Adsorbed layer on the checkerboard lattice, with V₁, V₂, V₂′ and V₃

The infinite checkerboard lattice consists of the integer points (x, y) with x + y odd, with metric R² = x² + y². Only symmetries that also keep the grid of points with x and y both even count. Each site has an occupation n = 0 or 1, and H = Σ V nᵢnⱼ, counting each pair once, with couplings labelled by symmetry class. The particles model adatoms on the bridge sites of an fcc(100) face, ignoring any lower symmetry of the substrate.

class | R² | example | pairs per site
1 | 2 | (1,0) to (0,1) | 2
2 | 4 | (−1,0) to (1,0) | 1
2′ | 4 | (0,1) to (2,1) | 1
3 | 8 | (−1,0) to (1,2) | 2

Bound the least energy per site E₀ at each coverage θ from 0 to 1/2, for (V₁, V₂, V₂′, V₃) = (5, 1, 2, 1), (12, 3, 5, 1), (4, 2, 1, 1), (6, 3, 5, 1), (12, 7, 8, 2), (20, 19, 14, 3), (20, −3, 5, 3), (10, 6, 1, 4) and (10, 2, 4, 7).

With spatial averages θ = ⟨n⟩ and P = ⟨nᵢnⱼ⟩, the energy per site is E = 2V₁P₁ + V₂P₂ + V₂′P₂′ + 2V₃P₃. An inequality that holds in every state of a small cluster can be averaged over all the cluster's symmetry images. That makes it a linear constraint on these moments in any configuration, periodic or not. Below, a, b, c, … are the values on a cluster's sites, in order, and brackets give the classes of their pairs. Coexisting domains of two structures attain the chord between their points (θ, E). Kanamori's method proves a chord to be E₀ by writing E minus the chord as a sum of nonnegative terms.

For (5, 1, 2, 1), E = 10P₁ + P₂ + 2P₂′ + 2P₃. A search of periodic cells suggests these structures, with moments (θ, P₁, P₂, P₂′, P₃):
I: the empty lattice; (0, 0, 0, 0, 0); E = 0
II: particles only where 2x − y ≡ 0 mod 5 (10-site √5×√5 cell); (1/5, 0, 0, 0, 0); E = 0
III: particles only at (0,−1), (3,0), (0,1), (1,4), with periods (4,4), (4,−4) (16-site 2√2×2√2 cell); (1/4, 0, 1/8, 0, 0); E = 1/8
IV: particles only where y ≡ 0 mod 3 (6-site cell); (1/3, 0, 1/6, 1/6, 0); E = 1/2
V: particles only where x ≡ 0 mod 2 (2-site cell); (1/2, 0, 1/2, 1/2, 1/2); E = 5/2

Chord I–II is exact, as E = 10P₁ + P₂ + 2P₂′ + 2P₃ ≥ 0.
On the centred square a (0,−1), b (2,−1), c (1,0), d (0,1), e (2,1) [ac, bc, cd, ce in class 1; ad, be in 2; ab, de in 2′; ae, bd in 3], the integer N = a+b+c+d+e has ⟨N⟩ = 5θ and ⟨N²⟩ = 5θ + 8P₁ + 4P₂ + 4P₂′ + 4P₃, so (N−1)(N−2) ≥ 0 gives L₁ = 1 − 5θ + 4P₁ + 2P₂ + 2P₂′ + 2P₃ ≥ 0.
Chord II–III is exact, as E − ((5/2)θ − 1/2) = (1/2)L₁ + 8P₁ + P₂′ + P₃ ≥ 0.
On the square a (1,0), b (0,1), c (2,1), d (1,2) [ab, ac, bd, cd in 1; ad, bc in 2′], N = a+b+c+d has ⟨N⟩ = 4θ and ⟨N²⟩ = 4θ + 8P₁ + 4P₂′, so (N−1)(N−2) ≥ 0 gives L₂ = 1 − 4θ + 4P₁ + 2P₂′ ≥ 0.
Chord III–IV is exact, as E − ((9/2)θ − 1) = (1/2)L₁ + (1/2)L₂ + 6P₁ + P₃ ≥ 0.
On (0,−1), (1,0), (2,1) [ab, bc in 1; ac in 3], (a+b+c−1)(a+b+c−2) ≥ 0 gives L₃ = 1 − 3θ + 2P₁ + P₃ ≥ 0.
On the square a (0,−1), b (−1,0), c (1,0), d (0,1) [ab, ac, bd, cd in 1; ad, bc in 2], N = a+b+c+d has ⟨N⟩ = 4θ and ⟨N²⟩ = 4θ + 8P₁ + 4P₂, so (N−1)(N−2) ≥ 0 gives L₄ = 1 − 4θ + 4P₁ + 2P₂ ≥ 0.
Chord IV–V is exact, as E − (12θ − 7/2) = L₂ + 2L₃ + (1/2)L₄ ≥ 0.

So at chemical potential μ the ground state has θ = 1/5 for 0 < μ < 5/2, θ = 1/4 for 5/2 < μ < 9/2 and θ = 1/3 for 9/2 < μ < 12. A linear program at fixed θ also bounds E₀, starting from the range that the one-site moment leaves each term alone (Fréchet's inequalities). The table gives its bound at the θ of II, III, IV and V as larger clusters are admitted, and the worst gap there, relative to the 5/4 by which V beats a random arrangement with the same θ, which has E = 15/4.

θ | 1/5 | 1/4 | 1/3 | 1/2 | gap
each term alone (Fréchet) | 0 | 0 | 0 | 0 | 200%
plus L on ≤ 3 sites | 0 | 0 | 0 | 1 | 120%
plus L on ≤ 4 sites | 0 | 0 | 1/2 | 5/2 | 10%
plus L on ≤ 5 sites | 0 | 1/8 | 1/2 | 5/2 | 0

For (12, 3, 5, 1), E = 24P₁ + 3P₂ + 5P₂′ + 2P₃. The candidates are:
I: θ = 0, E = 0
II: θ = 1/5, E = 0
VI: particles only where 3x + y ≡ 1 mod 8 (8-site cell); (1/4, 0, 0, 0, 1/8); E = 1/4
IV: θ = 1/3, E = 4/3
V: θ = 1/2, E = 5

Chord I–II is exact, as E = 24P₁ + 3P₂ + 5P₂′ + 2P₃ ≥ 0.
Chord II–VI is exact, as E − (5θ − 1) = L₁ + 20P₁ + P₂ + 3P₂′ ≥ 0.
Chord VI–IV is exact, as E − (13θ − 3) = L₁ + (3/2)L₂ + (1/2)L₄ + 12P₁ ≥ 0.
Chord IV–V is exact, as E − (22θ − 6) = (5/2)L₂ + 2L₃ + (3/2)L₄ + 4P₁ ≥ 0.
So θ = 1/5 for 0 < μ < 5, θ = 1/4 for 5 < μ < 13 and θ = 1/3 for 13 < μ < 22. At θ = 1/2 the linear program's bound, with Fréchet's inequalities always kept, drops from 5 to 5/2 without L₂, 4 without L₃ and 7/2 without L₄. No other single L matters there.

For (4, 2, 1, 1), E = 8P₁ + 2P₂ + P₂′ + 2P₃. The candidates are:
I: θ = 0, E = 0
II: θ = 1/5, E = 0
VII: particles only at (3,0), (−2,1), (0,1), (3,2), with periods (4,4), (4,−4) (16-site 2√2×2√2 cell); (1/4, 0, 0, 1/8, 0); E = 1/8
IV: θ = 1/3, E = 1/2
VIII: particles only where 3x + y ≡ 1, 3 mod 8 (8-site cell); (1/2, 1/8, 1/4, 1/4, 1/4); E = 9/4

Chord I–II is exact, as E = 8P₁ + 2P₂ + P₂′ + 2P₃ ≥ 0.
Chord II–VII is exact, as E − ((5/2)θ − 1/2) = (1/2)L₁ + 6P₁ + P₂ + P₃ ≥ 0.
Chord VII–IV is exact, as E − ((9/2)θ − 1) = (1/2)L₁ + (1/2)L₄ + 4P₁ + P₃ ≥ 0.
On the sites of L₁, N = a+b+2c+d+e has ⟨N⟩ = 6θ and ⟨N²⟩ = 8θ + 16P₁ + 4P₂ + 4P₂′ + 4P₃, so (N−2)(N−3) ≥ 0 gives L₅ = 3 − 11θ + 8P₁ + 2P₂ + 2P₂′ + 2P₃ ≥ 0.
Chord IV–VIII is exact, as E − ((21/2)θ − 3) = L₃ + (1/2)L₄ + (1/2)L₅ ≥ 0.
So θ = 1/5 for 0 < μ < 5/2, θ = 1/4 for 5/2 < μ < 9/2 and θ = 1/3 for 9/2 < μ < 21/2. At θ = 1/2 the linear program's bound drops from 9/4 to 2 without L₃, 2 without L₄ and 17/8 without L₅. No other single L matters there.

For (6, 3, 5, 1), E = 12P₁ + 3P₂ + 5P₂′ + 2P₃. The candidates are:
I: θ = 0, E = 0
II: θ = 1/5, E = 0
VI: θ = 1/4, E = 1/4
IX: particles only where 2x − y ≡ 0, 1 mod 5 (10-site √5×√5 cell); (2/5, 1/10, 1/10, 1/10, 1/10); E = 11/5
X: particles only where x + y ≡ 1 mod 4 (4-site √2×√2 cell); (1/2, 1/4, 0, 0, 1/2); E = 4

Chord I–II is exact, as E = 12P₁ + 3P₂ + 5P₂′ + 2P₃ ≥ 0.
Chord II–VI is exact, as E − (5θ − 1) = L₁ + 8P₁ + P₂ + 3P₂′ ≥ 0.
Chord VI–IX is exact, as E − (13θ − 3) = L₁ + (3/2)L₂ + (1/2)L₄ ≥ 0.
On the sites of L₁, N = a+b+c+d+e has ⟨N⟩ = 5θ and ⟨N²⟩ = 5θ + 8P₁ + 4P₂ + 4P₂′ + 4P₃, so (N−2)(N−3) ≥ 0 gives L₆ = 3 − 10θ + 4P₁ + 2P₂ + 2P₂′ + 2P₃ ≥ 0.
Chord IX–X is exact, as E − (18θ − 5) = (3/2)L₂ + (1/2)L₄ + L₆ ≥ 0.
So θ = 1/5 for 0 < μ < 5, θ = 1/4 for 5 < μ < 13 and θ = 2/5 for 13 < μ < 18. At θ = 1/2 the linear program's bound drops from 4 to 13/4 without L₂, 15/4 without L₄ and 7/2 without L₆. No other single L matters there.

For (12, 7, 8, 2), E = 24P₁ + 7P₂ + 8P₂′ + 4P₃. The candidates are:
I: θ = 0, E = 0
II: θ = 1/5, E = 0
VI: θ = 1/4, E = 1/2
IV: θ = 1/3, E = 5/2
IX: θ = 2/5, E = 43/10
VIII: θ = 1/2, E = 31/4

Chord I–II is exact, as E = 24P₁ + 7P₂ + 8P₂′ + 4P₃ ≥ 0.
Chord II–VI is exact, as E − (10θ − 2) = 2L₁ + 16P₁ + 3P₂ + 4P₂′ ≥ 0.
Chord VI–IV is exact, as E − (24θ − 11/2) = 2L₁ + 2L₂ + (3/2)L₄ + 2P₁ ≥ 0.
Chord IV–IX is exact, as E − (27θ − 13/2) = (3/2)L₁ + 2L₂ + (3/2)L₄ + (1/2)L₅ ≥ 0.
Chord IX–VIII is exact, as E − ((69/2)θ − 19/2) = 2L₂ + (3/2)L₄ + (1/2)L₅ + (3/2)L₆ ≥ 0.
So θ = 1/5 for 0 < μ < 10, θ = 1/4 for 10 < μ < 24, θ = 1/3 for 24 < μ < 27 and θ = 2/5 for 27 < μ < 69/2. At θ = 1/2 the linear program's bound drops from 31/4 to 27/4 without L₂, 7 without L₄ and 7 without L₆. No other single L matters there.

For (20, 19, 14, 3), E = 40P₁ + 19P₂ + 14P₂′ + 6P₃. The candidates are:
I: θ = 0, E = 0
II: θ = 1/5, E = 0
VI: θ = 1/4, E = 3/4
XI: particles only where 2x + y ≡ 0, 5 mod 6 (6-site cell); (1/3, 1/12, 0, 0, 1/6); E = 13/3
X: θ = 1/2, E = 13

Chord I–II is exact, as E = 40P₁ + 19P₂ + 14P₂′ + 6P₃ ≥ 0.
Chord II–VI is exact, as E − (15θ − 3) = 3L₁ + 28P₁ + 13P₂ + 8P₂′ ≥ 0.
Chord VI–XI is exact, as E − (43θ − 10) = 3L₁ + 4L₂ + 3L₄ + 7P₂ ≥ 0.
On the square a (−1,0), b (1,0), c (−1,2), d (1,2) [ab, cd in 2; ac, bd in 2′; ad, bc in 3], N = a+b+c+d has ⟨N⟩ = 4θ and ⟨N²⟩ = 4θ + 4P₂ + 4P₂′ + 4P₃, so (N−1)(N−2) ≥ 0 gives L₇ = 1 − 4θ + 2P₂ + 2P₂′ + 2P₃ ≥ 0.
Chord XI–X is exact, as E − (52θ − 13) = 4L₂ + 6L₄ + 3L₇ + P₂ ≥ 0.
So θ = 1/5 for 0 < μ < 15, θ = 1/4 for 15 < μ < 43 and θ = 1/3 for 43 < μ < 52. At θ = 1/2 the linear program's bound drops from 13 to 51/4 without L₂ and 23/2 without L₄. No other single L matters there.

For (20, −3, 5, 3), E = 40P₁ − 3P₂ + 5P₂′ + 6P₃. The candidates are:
I: θ = 0, E = 0
XII: particles only where y ≡ 0 mod 4 (4-site cell); (1/4, 0, 1/4, 0, 0); E = −3/4
IV: θ = 1/3, E = 1/3
V: θ = 1/2, E = 4

On (−1,0), (1,0), (1,2) [ab in 2; bc in 2′; ac in 3], (a−b+c)(a−b+c−1) ≥ 0 gives L₈ = θ − P₂ − P₂′ + P₃ ≥ 0.
Chord I–XII is exact, as E + 3θ = 3L₈ + 40P₁ + 8P₂′ + 3P₃ ≥ 0.
Chord XII–IV is exact, as E − (13θ − 4) = 4L₂ + 3L₈ + 24P₁ + 3P₃ ≥ 0.
Chord IV–V is exact, as E − (22θ − 7) = 4L₂ + 3L₃ + 3L₈ + 18P₁ ≥ 0.
So θ = 1/4 for −3 < μ < 13 and θ = 1/3 for 13 < μ < 22. At θ = 1/2 the linear program's bound drops from 4 to 11/4 without L₂. No other single L matters there.

For (10, 6, 1, 4), E = 20P₁ + 6P₂ + P₂′ + 8P₃. The candidates are:
I: θ = 0, E = 0
II: θ = 1/5, E = 0
VII: θ = 1/4, E = 1/8
IV: θ = 1/3, E = 7/6
XIII: particles only at (0,−3), (1,−2), (1,0), (0,1), (2,1), (1,4), (3,4), (0,7), with periods (4,0), (2,10) (20-site cell); (2/5, 1/10, 1/10, 1/4, 0); E = 57/20
XIV: particles only at (1,0), (0,1), (2,1), (1,2), with periods (4,0), (0,4) (8-site 2×2 cell); (1/2, 1/4, 0, 1/2, 0); E = 11/2

Chord I–II is exact, as E = 20P₁ + 6P₂ + P₂′ + 8P₃ ≥ 0.
Chord II–VII is exact, as E − ((5/2)θ − 1/2) = (1/2)L₁ + 18P₁ + 5P₂ + 7P₃ ≥ 0.
Chord VII–IV is exact, as E − ((25/2)θ − 3) = (1/2)L₁ + (5/2)L₄ + 8P₁ + 7P₃ ≥ 0.
On a (0,−1), b (2,−1), c (−1,0), d (1,0), e (0,1), f (2,1), g (1,2), add these lines, whose means follow the arrows:
  b − 2(a + c + d + e + f + g) → −11θ
  ac + ad + ce + de + df + eg + fg → 7P₁
  ae + cd → 2P₂
  dg + ef → 2P₂′
  2cg + af → 3P₃
  ag + cf − (bc + bg) → 0, in a further class 4, with R² = 10
Over 2⁷ states the least sum is −3, so L₉ = 3 − 11θ + 7P₁ + 2P₂ + 2P₂′ + 3P₃ ≥ 0.
Chord IV–XIII is exact, as E − ((101/4)θ − 29/4) = (13/4)L₃ + (5/2)L₄ + (1/2)L₉ + (13/4)P₃ ≥ 0.
On the sites of L₉, add:
  −b − 2(a + c + d + e + f) → −11θ
  ac + ad + bd + ce + de + df → 6P₁
  ae + bf + cd → 3P₂
  ab + ef → 2P₂′
  af + be + cg → 3P₃
  cf − bg → 0, in class 4
Over 2⁷ states the least sum is −3, so L₁₀ = 3 − 11θ + 6P₁ + 3P₂ + 2P₂′ + 3P₃ ≥ 0.
Chord XIII–XIV is exact, as E − ((53/2)θ − 31/4) = 4L₃ + (9/4)L₄ + (1/2)L₁₀ + (5/2)P₃ ≥ 0.
So θ = 1/5 for 0 < μ < 5/2, θ = 1/4 for 5/2 < μ < 25/2, θ = 1/3 for 25/2 < μ < 101/4 and θ = 2/5 for 101/4 < μ < 53/2. At θ = 1/2 the linear program's bound drops from 11/2 to 43/8 without L₃ and 5 without L₄. No other single L matters there.

For (10, 2, 4, 7), E = 20P₁ + 2P₂ + 4P₂′ + 14P₃. The candidates are:
I: θ = 0, E = 0
II: θ = 1/5, E = 0
III: θ = 1/4, E = 1/4
IV: θ = 1/3, E = 1
XV: particles only at (0,−3), (1,0), (3,0), (0,1), (0,3), (1,4), (3,4), (0,7), with periods (4,0), (2,10) (20-site cell); (2/5, 1/10, 1/4, 1/10, 0); E = 29/10
XVI: particles only at (1,0), (3,0), (0,1), (0,3), with periods (4,0), (0,4) (8-site 2×2 cell); (1/2, 1/4, 1/2, 0, 0); E = 6

Chord I–II is exact, as E = 20P₁ + 2P₂ + 4P₂′ + 14P₃ ≥ 0.
Chord II–III is exact, as E − (5θ − 1) = L₁ + 16P₁ + 2P₂′ + 12P₃ ≥ 0.
Chord III–IV is exact, as E − (9θ − 2) = L₁ + L₂ + 12P₁ + 12P₃ ≥ 0.
Chord IV–XV is exact, as E − ((57/2)θ − 17/2) = L₂ + (9/2)L₃ + L₉ + (13/2)P₃ ≥ 0.
On the sites of L₉, add:
  −b − 2(a + d + e + f + g) → −11θ
  ad + bd + de + df + eg + fg → 6P₁
  ae + bf → 2P₂
  ab + dg + ef → 3P₂′
  af + be + cg → 3P₃
  ag − bc → 0, in class 4
Over 2⁷ states the least sum is −3, so L₁₁ = 3 − 11θ + 6P₁ + 2P₂ + 3P₂′ + 3P₃ ≥ 0.
Chord XV–XVI is exact, as E − (31θ − 19/2) = (1/2)L₂ + 6L₃ + L₁₁ + 5P₃ ≥ 0.
So θ = 1/5 for 0 < μ < 5, θ = 1/4 for 5 < μ < 9, θ = 1/3 for 9 < μ < 57/2 and θ = 2/5 for 57/2 < μ < 31.

The searches whose results were kept took 0.3 s, with candidate clusters and inequalities already listed.